Young-diagram inequalities for the SU(4) chain of linked squares

For each n ∈ ℤ, the sites aₙ, bₙ, cₙ and dₙ have four states (colours), P swaps two sites, and

H = Σₙ [P(aₙ, bₙ) + P(aₙ, cₙ) + P(bₙ, dₙ) + P(cₙ, dₙ) + 2 P(dₙ, aₙ₊₁)].

Bound the ground-state energy per cell, e, in exact rationals.

Bounds and percentage ranges are rounded outwards (lower ends down, upper ends up), but values after ≈ are rounded to the nearest. The gap and percentages come from the printed bounds.

Averaged over n, let x = ⟨P(aₙ, bₙ) + P(aₙ, cₙ) + P(bₙ, dₙ) + P(cₙ, dₙ)⟩/4 and y = ⟨P(dₙ, aₙ₊₁)⟩, so that e = 4x + 2y. A block here is two groups of sites, with one coupling inside each and one between them. The sum P(A) of all swaps in a group equals Σ(column − row) over the boxes of its Young diagram, which has at most four rows and is written by row lengths. The swaps across are P(A; B) = P(A ∪ B) − P(A) − P(B), and α⊗β → γ gives the diagrams of A, B and A ∪ B. A block's lowest level, averaged over its images under the lattice's symmetries, is a linear inequality on the means, and a linear program combines these.

Single bonds give x ≥ −1 and y ≥ −1, so e ≥ −4 − 2 = −6. Such blocks of three, four, five or six gain nothing in x and y alone.

Bring in the uncoupled p = ⟨P(bₙ, aₙ₊₁) + P(cₙ, aₙ₊₁) + P(dₙ, bₙ₊₁) + P(dₙ, cₙ₊₁)⟩/4, which must cancel in the end:
- 2P(c₁, a₂; d₁) − P(c₁, a₂) is least for [11]⊗[1] → [111], at 2(−3 + 1) − (−1) = −3, tied with [2]⊗[1] → [21], so 2x + 2y − p ≥ −3.
- P(b₁, c₁, b₂, c₂; d₁, a₂) is least for [211]⊗[2] → [2211], at −5 + 2 − 1 = −4, tied with [22]⊗[11] → [2211], [22]⊗[2] → [222] and [31]⊗[11] → [3111], so x + p ≥ −1.
Then e = x + (2x + 2y − p) + (x + p) ≥ −1 − 3 − 1 = −5. An optimal point is x = −1, y = −1/2, p = 0.

Bring in the uncoupled q = ⟨P(bₙ, cₙ)⟩, which must cancel in the end:
- 3P(b₁, c₁, a₂; d₁) − P(b₁, c₁, a₂) is least for [111]⊗[1] → [1111], at 3(−6 + 3) − (−3) = −6, tied with [21]⊗[1] → [211] and [3]⊗[1] → [31], so 6x + 3y − 2p − q ≥ −6.
- P(b₁, c₁) is ±1, so q ≥ −1.
Then e = (4/7)(2x + 2y − p) + (2/7)(6x + 3y − 2p − q) + (8/7)(x + p) + (2/7)q ≥ −12/7 − 12/7 − 8/7 − 2/7 = −34/7 ≈ −4.8571. An optimal point is x = −6/7, y = −5/7, p = −1/7, q = −1.

All two-group blocks of up to six among seven consecutive sites (ordered a₁, b₁, c₁, d₁, a₂, …), with 11 unknowns, give e ≥ −130/27 ≈ −4.8148 from 6 inequalities, a separate certificate that is not printed. The uncoupled p and q were picked with hindsight, by trying subsets of the means in this program's certificate.

From above, take products of antisymmetrized blocks. A swap is −1 inside one, and between blocks its mean is the chance of equal colours. Periods of 1, 2 and 3 cells were searched.
- Single sites, repeated every cell: give colour 1 to a₁, colour 2 to b₁, c₁ and colour 3 to d₁. Then x = 0 and y = 0, so e ≤ 0.
- Pairs, repeated every cell: antisymmetrize d₁a₂ in colours {1, 2}; give colour 3 to b₁, c₁. Then x = 0 and y = −1, so e ≤ −2.
- Up to four sites, repeated every cell: antisymmetrize a₁b₁c₁d₁ in a singlet. Then x = −1 and y = 1/4, so e ≤ −7/2 = −3.5.

Numerically, weighted clusters of 8 sites certify e ≥ −4.592 (0.5 s for the best cluster tried), and a matrix-product state of bond dimension 32 certifies e ≤ −4.311 (8 s). The gap between the rational bounds −130/27 (from all two-group blocks) and −7/2 is 1.315, about 23% of the best upper bound's depth below the infinite-temperature energy of 1.5. By the numerical bounds, the rational lower bound's own error is 16 to 39% of that gap.

The matrix-product state has x = −0.809, y = −0.538, p = 0.190 and q = −1.000 (uncertified).